Local energies for hard-core bosons on a graph of seven sites and 15 bonds

The bonds ⟨ij⟩ are 1–2, 1–3, 1–4, 2–3, 2–4, 2–5, 2–6, 3–4, 3–5, 3–6, 3–7, 4–5, 4–6, 4–7, 5–6. N bosons, at most one to a site, have H = Σ [V nᵢnⱼ − t(bᵢ†bⱼ + bⱼ†bᵢ)]. Enclose the lowest eigenvalue E₀ for
  (a) N = 2; t = 1; V = 6
  (b) N = 2; t = 3 on 1–2, 1–3, 1–4, 2–5, 2–6 and 1 elsewhere; V = 8 on 1–2, 2–5, 2–6, 3–4, −2 on 2–3, 2–4, 3–7, 4–7, 5–6 and 1 elsewhere

Bounds are rounded outwards (lower ones down, upper ones up). Percentages come from the rounded numbers as printed.

(a) No off-diagonal element is positive, so by Perron–Frobenius some ground state is nonnegative and has every symmetry. Up to the site permutations (3 4) and (5 6), the amplitudes (with their weights) are ψ₁ on 1100000 (1), ψ₂ on 1010000 (2), ψ₃ on 1000100 (2), ψ₄ on 1000001 (1), ψ₅ on 0110000 (2), ψ₆ on 0100100 (2), ψ₇ on 0100001 (1), ψ₈ on 0011000 (1), ψ₉ on 0010100 (4), ψ₁₀ on 0010001 (2), ψ₁₁ on 0000110 (1), ψ₁₂ on 0000101 (2). The weight w counts the configurations that share an amplitude. H is symmetric for the squared norm Σ wψ², and ⟨H⟩ = Σ wψ(Hψ)/Σ wψ². On the amplitudes, H acts as
  (Hψ)₁ = 6ψ₁ − 2ψ₂ − 2ψ₃ − 2ψ₅
  (Hψ)₂ = −ψ₁ + 5ψ₂ − 2ψ₃ − ψ₄ − ψ₅ − ψ₈
  (Hψ)₃ = −ψ₁ − 2ψ₂ − ψ₃ − ψ₆ − 2ψ₉
  (Hψ)₄ = −2ψ₂ − ψ₇ − 2ψ₁₀
  (Hψ)₅ = −ψ₁ − ψ₂ + 5ψ₅ − 2ψ₆ − ψ₇ − ψ₈ − 2ψ₉
  (Hψ)₆ = −ψ₃ − 2ψ₅ + 5ψ₆ − 2ψ₉ − ψ₁₁
  (Hψ)₇ = −ψ₄ − 2ψ₅ − 2ψ₁₀ − 2ψ₁₂
  (Hψ)₈ = −2ψ₂ − 2ψ₅ + 6ψ₈ − 4ψ₉ − 2ψ₁₀
  (Hψ)₉ = −ψ₃ − ψ₅ − ψ₆ − ψ₈ + 4ψ₉ − ψ₁₁ − ψ₁₂
  (Hψ)₁₀ = −ψ₄ − ψ₇ − ψ₈ + 5ψ₁₀ − 2ψ₁₂
  (Hψ)₁₁ = −2ψ₆ − 4ψ₉ + 6ψ₁₁
  (Hψ)₁₂ = −ψ₇ − 2ψ₉ − 2ψ₁₀ − ψ₁₂
The row sums are 0, −1, −7, −5, −3, −1, −7, −4, −2, 0, 0, −6, so E₀ ≥ −7 (Gershgorin).

For any positive ψ, the lowest level is a weighted average of the entry-by-entry ratios Hψ/ψ, as the overlap of ψ with that nonnegative ground state shows. So the least ratio is a lower bound (Barta), while ⟨H⟩ is an upper bound. ψ = (2, 2, 4, 3, 2, 2, 5, 2, 2, 2, 2, 4) gives Hψ = (−4, −7, −16, −13, −9, −4, −19, −8, −8, −8, 0, −17), with ratios of about −2, −3.5, −4, −4.33, −4.5, −2, −3.8, −4, −4, −4, 0, −4.25. The least gives E₀ ≥ −9/2 = −4.5, and ⟨H⟩ = (−8 − 28 − 128 − 39 − 36 − 16 − 95 − 16 − 64 − 32 − 136)/(4 + 8 + 32 + 9 + 8 + 8 + 25 + 4 + 16 + 8 + 4 + 32) = −299/79 ≤ −3.7848.

ψ = (6, 7, 14, 13, 8, 6, 19, 8, 7, 8, 4, 16) gives Hψ = (−22, −28, −54, −49, −26, −18, −77, −26, −28, −32, −16, −65), with ratios of about −3.67, −4, −3.86, −3.77, −3.25, −3, −4.05, −3.25, −4, −4, −4, −4.06. The least gives E₀ ≥ −65/16 = −4.0625, and ⟨H⟩ = (−132 − 392 − 1512 − 637 − 416 − 216 − 1463 − 208 − 784 − 512 − 64 − 2080)/(36 + 98 + 392 + 169 + 128 + 72 + 361 + 64 + 196 + 128 + 16 + 512) = −2104/543 ≤ −3.8747.

Hence −4.0625 ≤ E₀ ≤ −3.8747, a gap of 4.8% of the trial energy's depth below the best unsymmetrized configuration (at 0). Numerically (uncertified) E₀ ≈ −3.8929, so the lower bound has 90% of the slack.

(b) Now
  (Hψ)₁ = 8ψ₁ − 2ψ₂ − 6ψ₃ − 6ψ₅
  (Hψ)₂ = −ψ₁ − 2ψ₃ − ψ₄ − 3ψ₅ − 3ψ₈
  (Hψ)₃ = −3ψ₁ − 2ψ₂ − ψ₃ − 3ψ₆ − 6ψ₉
  (Hψ)₄ = −2ψ₂ − 3ψ₇ − 6ψ₁₀
  (Hψ)₅ = −3ψ₁ − 3ψ₂ − 3ψ₅ − 2ψ₆ − ψ₇ − ψ₈ − 6ψ₉
  (Hψ)₆ = −3ψ₃ − 2ψ₅ + 7ψ₆ − 2ψ₉ − 3ψ₁₁
  (Hψ)₇ = −3ψ₄ − 2ψ₅ − 2ψ₁₀ − 6ψ₁₂
  (Hψ)₈ = −6ψ₂ − 2ψ₅ + 8ψ₈ − 4ψ₉ − 2ψ₁₀
  (Hψ)₉ = −3ψ₃ − 3ψ₅ − ψ₆ − ψ₈ − ψ₉ − ψ₁₁ − ψ₁₂
  (Hψ)₁₀ = −3ψ₄ − ψ₇ − ψ₈ − 3ψ₁₀ − 2ψ₁₂
  (Hψ)₁₁ = −6ψ₆ − 4ψ₉ − 2ψ₁₁
  (Hψ)₁₂ = −3ψ₇ − 2ψ₉ − 2ψ₁₀ − ψ₁₂
The row sums are −6, −10, −15, −11, −19, −3, −13, −6, −11, −10, −12, −8, so E₀ ≥ −19.

ψ = (4, 4, 5, 3, 6, 3, 3, 3, 4, 2, 4, 2) gives Hψ = (−42, −44, −58, −29, −78, −26, −37, −32, −49, −25, −42, −23), with ratios of about −10.5, −11, −11.6, −9.67, −13, −8.67, −12.33, −10.67, −12.25, −12.5, −10.5, −11.5. The least gives E₀ ≥ −13, and ⟨H⟩ = (−168 − 352 − 580 − 87 − 936 − 156 − 111 − 96 − 784 − 100 − 168 − 92)/(16 + 32 + 50 + 9 + 72 + 18 + 9 + 9 + 64 + 8 + 16 + 8) = −3630/311 ≤ −11.6720.

ψ = (11, 11, 14, 8, 19, 7, 10, 9, 12, 7, 9, 7) gives Hψ = (−132, −131, −162, −94, −228, −82, −118, −94, −143, −78, −108, −75), with ratios of about −12, −11.91, −11.57, −11.75, −12, −11.71, −11.8, −10.44, −11.92, −11.14, −12, −10.71. The least gives E₀ ≥ −12, and ⟨H⟩ = (−1452 − 2882 − 4536 − 752 − 8664 − 1148 − 1180 − 846 − 6864 − 1092 − 972 − 1050)/(121 + 242 + 392 + 64 + 722 + 98 + 100 + 81 + 576 + 98 + 81 + 98) = −2858/243 ≤ −11.7613.

Hence −12 ≤ E₀ ≤ −11.7613, a gap of 2.4% of the trial energy's depth below the best unsymmetrized configuration (at −2). Numerically E₀ ≈ −11.7774, so the lower bound has 93% of the slack.